Casimir inequalities for a spin-(3/2, ½) Heisenberg strip with two sites, two triangles and four squares per cell

Each cell n ∈ ℤ has spins aₙ and bₙ of lengths 3/2 and ½ (ħ = 1), and

H = Σₙ [−aₙ·bₙ + aₙ·aₙ₊₁ + bₙ·bₙ₊₁ + aₙ·bₙ₊₁ + bₙ·aₙ₊₂].

Bound the ground-state energy per cell, e, in exact rationals by adding angular momenta.

Bounds and percentage ranges are rounded outwards (lower ends down, upper ends up), but a fraction's decimal after ≈ is rounded to the nearest. The gap and percentages come from the printed bounds.

Averaged over n, let x = ⟨aₙ·bₙ⟩, y = ⟨aₙ·aₙ₊₁⟩, z = ⟨bₙ·bₙ₊₁⟩, u = ⟨aₙ·bₙ₊₁⟩ and v = ⟨bₙ·aₙ₊₂⟩, so that e = −x + y + z + u + v. A block here is two groups of spins, with one coupling inside each and one between them. The pairs in a group of total length A add up to [A(A + 1) − Σs(s + 1)]/2, and groups of lengths A ≥ B have a scalar product in [−B(A + 1), AB]. A block's lowest level is a linear inequality on the means, and a linear program combines these.

Single bonds give x ≤ 3/4, y ≥ −15/4, z ≥ −3/4, u ≥ −5/4 and v ≥ −5/4, so e ≥ −3/4 − 15/4 − 3/4 − 5/4 − 5/4 = −31/4 = −7.75.

Blocks of three spins:
- a₂·(a₁ + a₃) ≥ −3/2×(3 + 1), so y ≥ −3 (the last optimum had −15/4).
- b₂·(b₁ + b₃) ≥ −½×(1 + 1), so z ≥ −1/2 (was −3/4).
- b₂·(a₁ + a₄) ≥ −½×(3 + 1), so u + v ≥ −2 (was −5/2).
Then e = −x + y + z + (u + v) ≥ −3/4 − 3 − 1/2 − 2 = −25/4 = −6.25. An optimal point is x = 3/4, y = −3, z = −1/2, u = −1, v = −1.

Blocks of four spins:
- a₂·(a₁ + a₃ + b₃) ≥ −3/2×(7/2 + 1), so 2y + u ≥ −27/4 (was −7).
- a₃·(b₁ + a₂ + a₄) ≥ −3/2×(7/2 + 1), so 2y + v ≥ −27/4 (was −7).
- b₂·(a₁ + b₁ + b₃) ≥ −½×(5/2 + 1), so 2z + u ≥ −7/4 (was −2).
- b₂·(a₁ + b₁ + a₄) ≥ −½×(7/2 + 1), so z + u + v ≥ −9/4 (was −5/2).
Then e = −x + (1/6)(2y + u) + (1/3)(2y + v) + (1/6)(2z + u) + (2/3)(z + u + v) ≥ −3/4 − 9/8 − 9/4 − 7/24 − 3/2 = −71/12 ≈ −5.9167. An optimal point is x = 3/4, y = −35/12, z = −5/12, u = −11/12, v = −11/12.

Blocks of five spins:
- a₃·(b₁ + a₂ + a₄ + b₄) ≥ −3/2×(4 + 1), so 2y + u + v ≥ −15/2 (was −23/3).
- b₂·(a₁ + b₁ + b₃ + a₄) ≥ −½×(4 + 1), so 2z + u + v ≥ −5/2 (was −8/3).
Then e = −x + (1/2)(2y + u + v) + (1/2)(2z + u + v) ≥ −3/4 − 15/4 − 5/4 = −23/4 = −5.75. An optimal point is x = 3/4, y = −11/4, z = −1/4, u = −3/4, v = −5/4. Such blocks of six gain nothing in x, y, z, u and v alone.

Bring in the uncoupled p = ⟨bₙ·aₙ₊₁⟩ and q = ⟨bₙ·bₙ₊₂⟩, which must cancel in the end:
- With a₁ + a₂ of length 0, 1, 2 or 3, −2 b₁·(a₁ + a₂) + a₁·a₂ is at least 0 − 15/4 = −15/4, −1 − 11/4 = −15/4, −2 − 3/4 = −11/4 or −3 + 9/4 = −3/4, so −2x + y − 2p ≥ −15/4.
- With a₁ + b₁ of length 1 or 2, 4 b₂·(a₁ + b₁) + a₁·b₁ is at least −4 − 5/4 = −21/4 or −6 + 3/4 = −21/4, so x + 4z + 4u ≥ −21/4.
- With b₁ + a₃ of length 1 or 2, −4 b₃·(b₁ + a₃) + b₁·a₃ is at least −2 − 5/4 = −13/4 or −4 + 3/4 = −13/4, so −4x + v − 4q ≥ −13/4.
- With b₂ + a₃ of length 1 or 2, 4 (b₂ + a₃)·(b₁ + a₄ + b₄) + 7 b₂·a₃ is at least −14 − 35/4 = −91/4 or −28 + 21/4 = −91/4, so 4y + 4z + 4u + 8v + 7p + 4q ≥ −91/4.
Then e = (28/81)(−2x + y − 2p) + (7/81)(x + 4z + 4u) + (8/81)(−4x + v − 4q) + (8/81)(4y + 4z + 4u + 8v + 7p + 4q) + (1/54)(2y + u) + (1/9)(2y + u + v) + (7/54)(2z + u) ≥ −35/27 − 49/108 − 26/81 − 182/81 − 1/8 − 5/6 − 49/216 = −1783/324 ≈ −5.5031. An optimal point is x = 163/324, y = −911/324, z = −101/324, u = −365/324, v = −3/4, p = −11/324, q = 79/648.

Bring in the uncoupled r = ⟨aₙ·aₙ₊₂⟩ and t = ⟨aₙ·bₙ₊₂⟩, which must cancel in the end:
- With a₂ + b₂ + a₃ + b₃ of length 0, 1, 2, 3 or 4, 4 b₁·(a₂ + b₂ + a₃ + b₃) + a₂·b₂ + a₂·a₃ + a₂·b₃ + b₂·a₃ + b₂·b₃ + a₃·b₃ is at least −9/2, −15/2, −15/2, −13/2 or −9/2, so 2x + y + 5z + u + 4v + 5p + 4q ≥ −15/2.
- With a₁ + b₁ + b₂ + a₃ + b₃ of length ½, 3/2, 5/2, 7/2 or 9/2, 7 a₂·(a₁ + b₁ + b₂ + a₃ + b₃) + 3 (a₁·b₁ + a₁·b₂ + a₁·a₃ + a₁·b₃ + b₁·b₂ + b₁·a₃ + b₁·b₃ + b₂·a₃ + b₂·b₃ + a₃·b₃) is at least −89/4, −141/4, −153/4, −153/4 or −141/4, so 13x + 14y + 6z + 10u + 3v + 10p + 3q + 3r + 3t ≥ −153/4.
- With a₁ + a₂ + b₃ of length ½, 3/2, 5/2 or 7/2, −3 b₁·(a₁ + a₂ + b₃) + a₁·a₂ + a₁·b₃ + a₂·b₃ is at least −3/4 − 15/4 = −9/2, −9/4 − 9/4 = −9/2, −15/4 + 1/4 = −7/2 or −21/4 + 15/4 = −3/2, so −3x + y + u − 3p − 3q + t ≥ −9/2.
- With a₁ + b₂ + b₃ and b₁ + a₃ of lengths (½, 1), (½, 2), (3/2, 1), (3/2, 2), (5/2, 1) or (5/2, 2), −12 (b₁ + a₃)·(a₁ + b₂ + b₃) + 8 (a₁·b₂ + a₁·b₃ + b₂·b₃) + 11 b₁·a₃ is at least −151/4, −87/4, −151/4, −135/4, −119/4 or −151/4, so −24x − 4z + 8u + 11v − 12p − 12q − 12r + 8t ≥ −151/4.
- With a₁ + b₁ + a₃ of length ½, 3/2, 5/2 or 7/2, −7 b₃·(a₁ + b₁ + a₃) + a₁·b₁ + a₁·a₃ + b₁·a₃ is at least −7/4 − 15/4 = −11/2, −21/4 − 9/4 = −15/2, −35/4 + 1/4 = −17/2 or −49/4 + 15/4 = −17/2, so −6x + v − 7q + r − 7t ≥ −17/2.
- With b₁ + b₃ of length 0 or 1, −2 a₁·(b₁ + b₃) + 3 b₁·b₃ is at least 0 − 9/4 = −9/4 or −3 + 3/4 = −9/4, so −2x + 3q − 2t ≥ −9/4.
- a₁·b₃ ≤ ½×3/2, so t ≤ 3/4.
Then e = (33301/264079)(2x + y + 5z + u + 4v + 5p + 4q) + (7337/264079)(13x + 14y + 6z + 10u + 3v + 10p + 3q + 3r + 3t) + (92544/264079)(−3x + y + u − 3p − 3q + t) + (2033/264079)(−24x − 4z + 8u + 11v − 12p − 12q − 12r + 8t) + (2385/264079)(−6x + v − 7q + r − 7t) + (42664/264079)(−2x + 3q − 2t) + (8879/264079)(4y + 4z + 4u + 8v + 7p + 4q) + (13084/264079)(2z + u + v) − (28796/264079)t ≥ −499515/528158 − 1122561/1056316 − 416448/264079 − 306983/1056316 − 40545/528158 − 95994/264079 − 807989/1056316 − 32710/264079 − 21597/264079 = −5584649/1056316 ≈ −5.2869.

All two-group blocks of up to six among seven consecutive spins (ordered a₁, b₁, a₂, …), with 12 unknowns, give e ≥ −4.9126 from 12 inequalities, a separate certificate that is not printed. The uncoupled p, q, r and t were picked with hindsight, by trying subsets of the means in this program's certificate.

From above, take products of blocks in which two groups at full length are coupled to their least total spin. The projection theorem gives the moments, and a bond between blocks has their product. Periods of 1, 2, 3 and 4 cells were searched.
- Single spins, repeated every two cells: point a₁, b₁ up and a₂, b₂ down. Then x = 3/4, y = −9/4, z = −1/4, u = −3/4 and v = 3/4, so e ≤ −13/4 = −3.25.
- Pairs: nothing lower was found.
- Up to four spins, repeated every four cells: couple a₁ + b₁ + b₃ (spin 5/2) with b₂ to total spin 2, pointing up, so that, for example, ⟨a₁·b₂⟩ = −21/20, ⟨b₁·b₂⟩ = −7/20, ⟨aᶻ₁⟩ = 7/5, ⟨bᶻ₁⟩ = 7/15 and ⟨bᶻ₂⟩ = −1/3; couple a₂ + a₄ + b₄ (spin 7/2) with a₃ to total spin 2, pointing down, so that, for example, ⟨a₂·a₃⟩ = −81/28, ⟨a₃·b₄⟩ = −27/28, ⟨aᶻ₂⟩ = −9/7, ⟨bᶻ₄⟩ = −3/7 and ⟨aᶻ₃⟩ = 1. Then x = (2×3/4 + 3/7 + 7/15)/4 = 503/840, y = (−2×9/5 − 2×81/28)/4 = −657/280, z = (−2×7/20 − 2×1/5)/4 = −11/40, u = (−21/20 − 2×3/5 − 27/28)/4 = −45/56 and v = (7/15 + 3/7 + 49/75 + 27/49)/4 = 643/1225, so e ≤ −25717/7350 ≈ −3.4989.

Numerically, locally translation-invariant density matrices on 8 spins certify e ≥ −4.612 (2 s for the best cluster tried), and a matrix-product state of bond dimension 32 certifies e ≤ −4.423 (1 s). The gap between the rational bounds −4.9126 (from all two-group blocks) and −25717/7350 is 1.41, about 32% of |e| ≈ 4.423. By the numerical bounds, the rational lower bound's own error is 21 to 35% of that gap.

The matrix-product state has x = 0.561, y = −2.422, z = −0.270, u = −0.997, v = −0.174, p = −0.225, q = 0.072, r = 0.956 and t = 0.598 (uncertified). Its excess over −5584649/1056316 is the sum of each inequality's slack times its multiplier:

inequality | slack | multiplier | product
2x + y + 5z + u + 4v + 5p + 4q ≥ −15/2 | 2.320 | 33301/264079 | 0.293
13x + 14y + 6z + 10u + 3v + 10p + 3q + 3r + 3t ≥ −153/4 | 2.151 | 7337/264079 | 0.060
−3x + y + u − 3p − 3q + t ≥ −9/2 | 0.455 | 92544/264079 | 0.159
−24x − 4z + 8u + 11v − 12p − 12q − 12r + 8t ≥ −151/4 | 10.624 | 2033/264079 | 0.082
−6x + v − 7q + r − 7t ≥ −17/2 | 1.226 | 2385/264079 | 0.011
−2x + 3q − 2t ≥ −9/4 | 0.148 | 42664/264079 | 0.024
4y + 4z + 4u + 8v + 7p + 4q ≥ −91/4 | 5.315 | 8879/264079 | 0.179
2z + u + v ≥ −5/2 | 0.789 | 13084/264079 | 0.039
t ≤ 3/4 | 0.152 | 28796/264079 | 0.017

These products, from the rounded means, add up to 0.864.